Error bounds on the dipole moment μ_y of CH₂CHCHCHCHCHCHS

C₇H₈S is the planar all-trans zigzag CH₂–CH–CH–CH–CH–CH–CH–S, numbered 1 to 8 in that order. Its chain bonds lie in the yz plane at ±30° to +y, with the even atoms towards +z, and all its angles are 120°. It has C1–C2 = 1.35, C2–C3 = 1.45, C3–C4 = 1.37, C4–C5 = 1.44, C5–C6 = 1.37, C6–C7 = 1.44, C7–S8 = 1.65 and C–H = 1.09 Å. Ĥ is the Coulomb Hamiltonian of 8 π electrons (58 more are frozen) in 8 orbitals: π₁² π₂² π₃² π₄² of Hartree–Fock (RHF) in cc-pVDZ, and the 4 virtual π combinations closest to the STO-3G space. Its rounded integrals define a finite-basis problem, not the continuum one. Energies are in mEh, with totals counted from E(RHF) = −667.215 Eh. The Fock levels are π₁ −494, π₂ −445 (21% on C2), π₃ −375 (27% on S8), π₄ −290 (23% on S8), π₅ 92 (22% each on C7 and S8), π₆ 210, π₇ 322 and π₈ 396 (23% on C4). Percentages are uncertified weights of orbitals on atoms and, below, of vectors in excitations i → a of the RHF determinant (only the largest are listed).

ψ is the lowest of 1764 ¹A′ states (in Cs), and A is the dipole moment μ_y, Σqy over all charges q, about the centre of nuclear charge (in D). Operators are projected on these states. Atomic orbitals are the valence STO-3G functions, projected on the active orbitals and Löwdin-orthogonalized. Enclose ⟨A⟩ in ψ from the means E, a and standard deviations σ, Δ of Ĥ, A in trial states φ: Ritz vectors in the Hartree–Fock determinant's Krylov spaces. A sharp floor under the second level may be used. Bounds are rounded outwards. Widths are taken from the printed bounds; other table entries, intermediate steps and diagnostics use unrounded values.

As an exception, ratios quoted in the text come from the printed numbers. Bounds on sin θ are rounded up, and the worst-case cos θ down.

The one-electron matrix of A has the rounded eigenvalues −18.6, −12.2, −5.9, −0.4, 5.8, 11.2, 17.5, 23, and the frozen electrons add −21.0. Filling the unrounded ones from either end with 4 pairs gives A₋ = −96 ≤ A ≤ A₊ = 95. Shell by shell, RHF gives −20.966 (frozen electrons) + 2×3.156 (π₁) + 2×2.552 (π₂) + 2×1.121 (π₃) + 2×1.082 (π₄) ≈ −5.14. The determinant's Δ² = 2×7.58² (π₄ → π₅) + 2×2.21² (π₃ → π₆) + 2×1.36² (π₄ → π₆) + 2×0.853² (π₂ → π₇) + … ≈ 11.5², and its σ² = 255² is 5.7% π₃ π₄ → π₅ π₆, 5.2% π₁ π₄ → π₅ π₈ and 4.6% π₂ π₄ → π₅ π₇. The second ¹A′ level (23% π₄² → π₅²), rounded down, is β = 133. A verified Cholesky factorization of Ĥ − β plus a rank-one term proves that only ψ lies below it (this step needs the whole matrix, and is not timed below).

Write ψ = φ cos θ + χ sin θ, with χ ⊥ φ. Any admixture of levels above β adds to the spread of φ's energy, so (Temple, Eckart) tan θ ≤ σ/(β − E), which for Krylov 2 is 116.1/(133 + 80.1): at worst, sin θ = 0.479 and cos θ = 0.8778. If B ⪰ 0 has mean b in φ, Cauchy–Schwarz gives ⟨B⟩ ≥ ⟨ψ|B|φ⟩²/b ≥ (b cos θ − Δ sin θ)²/b for a positive bracket (Weinhold). Here a = −5.0 and Δ = 10.63. For B = A + 96 the bracket is 91.0×0.8778 − 10.63×0.479 = 74.8, so ⟨A⟩ ≥ −96 + 74.8²/91.0 ≈ −35. For B = 95 − A the bracket is 100.0×0.8778 − 10.63×0.479 = 82.7, so ⟨A⟩ ≤ 95 − 82.7²/100.0 ≈ 27.

The same steps for each trial state, with the milliseconds taken to find it, give:
φ | dimension | ms | E | σ | a | Δ | sin θ ≤ | lower | upper
RHF | 1 | <0.1 | 0.0 | 255 | −5.1 | 11.5 | 0.887 | −85 | 82
Krylov 2 | 2 | 6 | −80.1 | 116 | −5.0 | 10.6 | 0.479 | −35 | 27
Krylov 4 | 4 | 11 | −94.1 | 35.4 | −4.3 | 9.65 | 0.154 | −10 | 1
Krylov 6 | 6 | 16 | −95.6 | 15.4 | −3.8 | 9.22 | 0.0675 | −5.5 | −2.0
Krylov 8 | 8 | 22 | −95.8 | 6.02 | −3.5 | 9.17 | 0.0264 | −4.1 | −2.9
Krylov 12 | 12 | 33 | −95.9 | 0.733 | −3.44 | 9.21 | 0.00321 | −3.50 | −3.37
Krylov 16 | 16 | 45 | −95.9 | 0.135 | −3.438 | 9.22 | 0.000589 | −3.449 | −3.427
Krylov 24 | 24 | 68 | −95.9 | 0.00298 | −3.43993 | 9.22 | 1.31×10⁻⁵ | −3.44018 | −3.43968

The RHF value, −5.143586, is first excluded by Krylov 8, and Krylov 24 proves that correlation in this space raises ⟨A⟩ by 1.70340 to 1.70391 D. ⟨A⟩ is negative, as Krylov 6 is the first to prove. The width at Krylov 24 is 0.029% of 1.70, the distance from RHF's −5.14 to the uncertified true −3.44.

Diagonalization (uncertified) gives E₀ = −95.85 and ⟨A⟩ = −3.439938, and locates the slack. For some of the trial states, the table compares the bound on sin θ that an exact E₀ would allow with the true value, and then shows what the error χ is made of and how much it changes ⟨A⟩:
φ | E − E₀ | Eckart's √((E − E₀)/(β − E₀)) | true sin θ | χ | unsigned cosine of χ and (A − a)φ | linear term, sin 2θ ⟨χ, Aφ⟩ | ⟨A⟩ − a
Krylov 2 | 16 | 0.27 | 0.17 | 53% doubles | 0.44 | 1.6 | 1.6
Krylov 4 | 1.7 | 0.087 | 0.069 | 50% singles | 0.70 | 0.93 | 0.90
Krylov 6 | 0.27 | 0.035 | 0.026 | 69% singles | 0.71 | 0.34 | 0.34
Krylov 8 | 0.036 | 0.013 | 0.0087 | 64% singles | 0.54 | 0.087 | 0.088
Krylov 12 | 0.00049 | 0.0015 | 0.0011 | 46% doubles | 0.083 | −0.0016 | −0.0016

At Krylov 4, the bound on sin θ is 2.2 times the truth: it allows for an error only 229 above E₀, while the root-mean-square excitation is 512.

With Krylov 24's sin θ ≤ 1.31×10⁻⁵, other observables are bounded too:
observable | range | RHF | a | Δ | lower | upper
C1–C2 spin correlation, the scalar product of the π spins on the two atoms | [−0.75, 0.25] | −0.3283 | −0.455667 | 0.370 | −0.455677 | −0.455656
C5–C6 π bond order, ½(u†v + v†u) summed over spin, for their atomic p_x orbitals u and v | [−1, 1] | 0.8403 | 0.792453 | 0.419 | 0.792442 | 0.792465

Varying C5–C6, with new orbitals, Krylov 24 gives:
C5–C6 | β − E | σ | sin θ ≤ | range | a | Δ | lower | upper
1.20 Å | 261 | 0.00133 | 5.09×10⁻⁶ | [−94, 92] | −3.02059 | 8.74 | −3.02068 | −3.02050
1.37 Å | 229 | 0.00298 | 1.31×10⁻⁵ | [−96, 95] | −3.43993 | 9.22 | −3.44018 | −3.43968
1.50 Å | 205 | 0.00410 | 2.00×10⁻⁵ | [−97, 96] | −3.72722 | 9.55 | −3.72760 | −3.72683
1.60 Å | 190 | 0.00518 | 2.73×10⁻⁵ | [−98, 98] | −3.9058 | 9.79 | −3.9064 | −3.9052

So ⟨A⟩ falls at each step from 1.20 Å to 1.60 Å.